Relaxation rate of a kinetically constrained spin chain

In equilibrium the sites of an infinite chain independently hold 0 or 1, with probabilities 2/3 and 1/3. Site i is redrawn at rate 1 in the surroundings 0·00, 0·01, 0·10, 0·11, 1·00, 1·01, 1·11 (the dot is site i), and is frozen otherwise. Bound the generator's gap Δ.

All bounds are rounded outwards (lower ones down, upper ones up). The percentage width comes from the printed bounds, as does the percentage after “at least”, which is rounded down.

Minus the generator is H = Σhᵢ, where hᵢ = g(1 − average over site i), and the rate g depends on the context, which is written with a dot for that site. A site with 11 on its right is always mobile, so that string can spread to free any site, and only constants are invariant.

On 2 free sites (in parentheses) between fixed ones, the nonzero blocks of H are
0(00,01,10,11)00 (and 3 more with this spectrum): [[2,−1,−1,0], [−2,3,0,−1], [−2,0,3,−1], [0,−2,−2,4]]/3, eigenvalues 0, 1 (×2), 2
0(00,01,10,11)10 (and 3 more with this spectrum): [[2,−1,−1,0], [−2,3,0,−1], [−2,0,2,0], [0,−2,0,2]]/3, characteristic polynomial x(x − 1)(3x² − 6x + 2), eigenvalues 0, (3 − √3)/3, 1, (3 + √3)/3

On 3 free sites, the slowest blocks of H are
0(000,001,010,011,100,101,110,111)10: [[3,−1,−1,0,−1,0,0,0], [−2,4,0,−1,0,−1,0,0], [−2,0,3,0,0,0,−1,0], [0,−2,0,3,0,0,0,−1], [−2,0,0,0,4,−1,−1,0], [0,−2,0,0,−2,5,0,−1], [0,0,−2,0,−2,0,4,0], [0,0,0,−2,0,−2,0,4]]/3, characteristic polynomial x(x − 1)²(x − 2)(3x² − 6x + 2)(3x² − 12x + 11), eigenvalues 0, (3 − √3)/3, 1 (×2), (6 − √3)/3, (3 + √3)/3, …
1(000,001,010,011,100,101,110,111)10: [[3,−1,−1,0,−1,0,0,0], [−2,4,0,−1,0,−1,0,0], [−2,0,2,0,0,0,0,0], [0,−2,0,3,0,0,0,−1], [−2,0,0,0,4,−1,−1,0], [0,−2,0,0,−2,5,0,−1], [0,0,0,0,−2,0,2,0], [0,0,0,−2,0,−2,0,4]]/3, characteristic polynomial x(x − 1)(3x² − 6x + 2)(27x⁴ − 162x³ + 333x² − 270x + 68), eigenvalues 0, (3 − √3)/3, 0.455, 1, 1.23, …

A short certificate, checked exactly, is M = 0.25{h₁,h₂} + 0.75{h₂,h₃} + {h₁,h₃} + ΣᵢΣ_P aᵢ(P) Pᵢ ≥ 0, where h = ΣP, with one projector P for each context:
context | a₁, a₂, a₃ | 1 − Σa
0·00 | 0.02, 0.38, 0.01 | 0.59
0·01 | 0, 0.4, 0.01 | 0.59
0·10 | −0.05, −0.16, 0.62 | 0.59
0·11 | 0.04, 0.33, 0.04 | 0.59
1·00 | 0.19, 0.22, 0 | 0.59
1·01 | 0.1, 0.3, 0.01 | 0.59
1·11 | 0.25, 0.23, −0.07 | 0.59
The anticommutators have total weight 1 at each distance up to 2, as in H², and farther terms commute and have products ≥ 0. So the translates of M add up to at most H² − 0.59H, and Δ ≥ 0.59.

Upper bounds. A test function Σₓe^(ikx)uₓ gives Δ ≤ f/S, its Dirichlet form over its variance, per site. Below, [w] is 1 where the string w occurs and 0 elsewhere. For u = [010] at k = π, f sums probability × rate × |change|² over one direction of each move that contributes: 0(1→0)0 4/27 × 2/3 × 1; 0(1→0)10 4/81 × 2/3 × 1; 01(1→0)0 4/81 × 2/3 × 1; 01(1→0)11 2/243 × 2/3 × 1. S is the Fourier sum of the covariances at all distances, and both come from unrounded values. The best few distinct bounds from each length of string, with k the best multiple of π/2 or π/3 for each u:
u | mean | covariance at distance 0, 1, … | k | S | f | Δ ≤
[0] | 2/3 | 2/9 | 0 | 2/9 | 50/243 | 25/27
[00] | 4/9 | 20/81, 8/81 | 0 | 4/9 | 40/81 | 10/9
[11] | 1/9 | 8/81, 2/81 | 0 | 4/27 | 32/243 | 8/9
[010] | 4/27 | 92/729, −16/729, 8/729 | π | 140/729 | 124/729 | 31/35
[110] | 2/27 | 50/729, −4/729, −4/729 | π/3 | 50/729 | 62/729 | 31/25
[0111] | 2/81 | 158/6561, −4/6561, −4/6561, −4/6561 | 0 | 134/6561 | 178/6561 | 89/67
[01010] | 8/243 | 0.0318, −64/59049, 368/59049, −64/59049, … | π | 2936/59049 | 152/2187 | 513/367
[000000] | 64/729 | 0.0801, 0.0508, 0.0313, 0.0183, … | 0 | 0.308 | 0.558 | 1.82
Optimizing u on 2, 3, 7, 9 sites (2, 4, 64, 256 parameters, 0.3 s) gives Δ ≤ 0.848, 0.828, 0.789109, 0.789104 at k = 0.

Lower bounds. Let εₘ be the least nonzero level of m consecutive terms with the worst fixed boundary. Terms more than 2 apart commute, so their products are ≥ 0, and ‖h‖ ≤ 1. Squaring the block and adding its translates, as Knabe did, then gives Δ ≥ (mεₘ − 2²)/(m − 2), which no length below makes positive. More flexibly, a semidefinite program makes Σᵢⱼhᵢhⱼ/(m − |i − j|) − γΣhᵢ/m + Y⊗1 − 1⊗Y ≥ 0 on the block, where Y acts on the excited states of m − 1 terms, within each class of strings that they connect. Over all translates Y cancels and only distant products are missing, so H² ≥ γH and Δ ≥ γ.
m | largest matrix | εₘ ≥ | that boundary | unknowns in Y | γ | seconds
3 | 8 | 0.4226 | 0…10 | 48 | 0.712 | 0.04
4 | 16 | 0.4226 | 0…10 | 224 | 0.7867 | 0.05
5 | 32 | 0.4226 | 0…10 | 960 | 0.78866 | 0.3
6 | 64 | 0.4226 | 0…10 | 3968 | 0.789089 | 9
7 | 128 | 0.4226 | 0…10 | – | not run | 0.04
8 | 256 | 0.4226 | 0…10 | – | not run | 0.2

What mattered at m = 5. Each version of that inequality is limited by a worst block state (uncertified), whose products at distance 0, 1, … add up to about the best γ, in units of its energy. With Y = 0 it has ≈0, ≈0, ≈0, 50, 50% of its energy on successive terms (averaged over degenerate states), whereas Y forces equal shares.
version | % of its energy in the leading contexts | products by distance | γ
Y = 0 | 0·10: 50, 0·11: 22, 0·01: 11, 1·11: 11, the rest: 6 | 1.000, −0.722, ≈0, ≈0, ≈0 | 0.278
no products beyond distance 2 | 1·00: 33, 0·11: 20, 0·10: 19, 1·11: 13, the rest: 15 | 1.000, −0.317, 0.051 | 0.733
full | 1·00: 31, 0·10: 19, 0·11: 18, 1·11: 15, the rest: 17 | 1.000, −0.280, 0.032, 0.036, 0.001 | 0.78866

So 0.789089 ≤ Δ ≤ 0.789104, a width of 0.0019% of the upper bound. The level ε₈ ≤ 0.4227, with ≈0, ≈0, ≈0, ≈0, ≈0, ≈0, 50, 50% of its energy on successive terms (averaged over its degenerate states), lies at least 46% below Δ: the ends put it inside the bulk gap.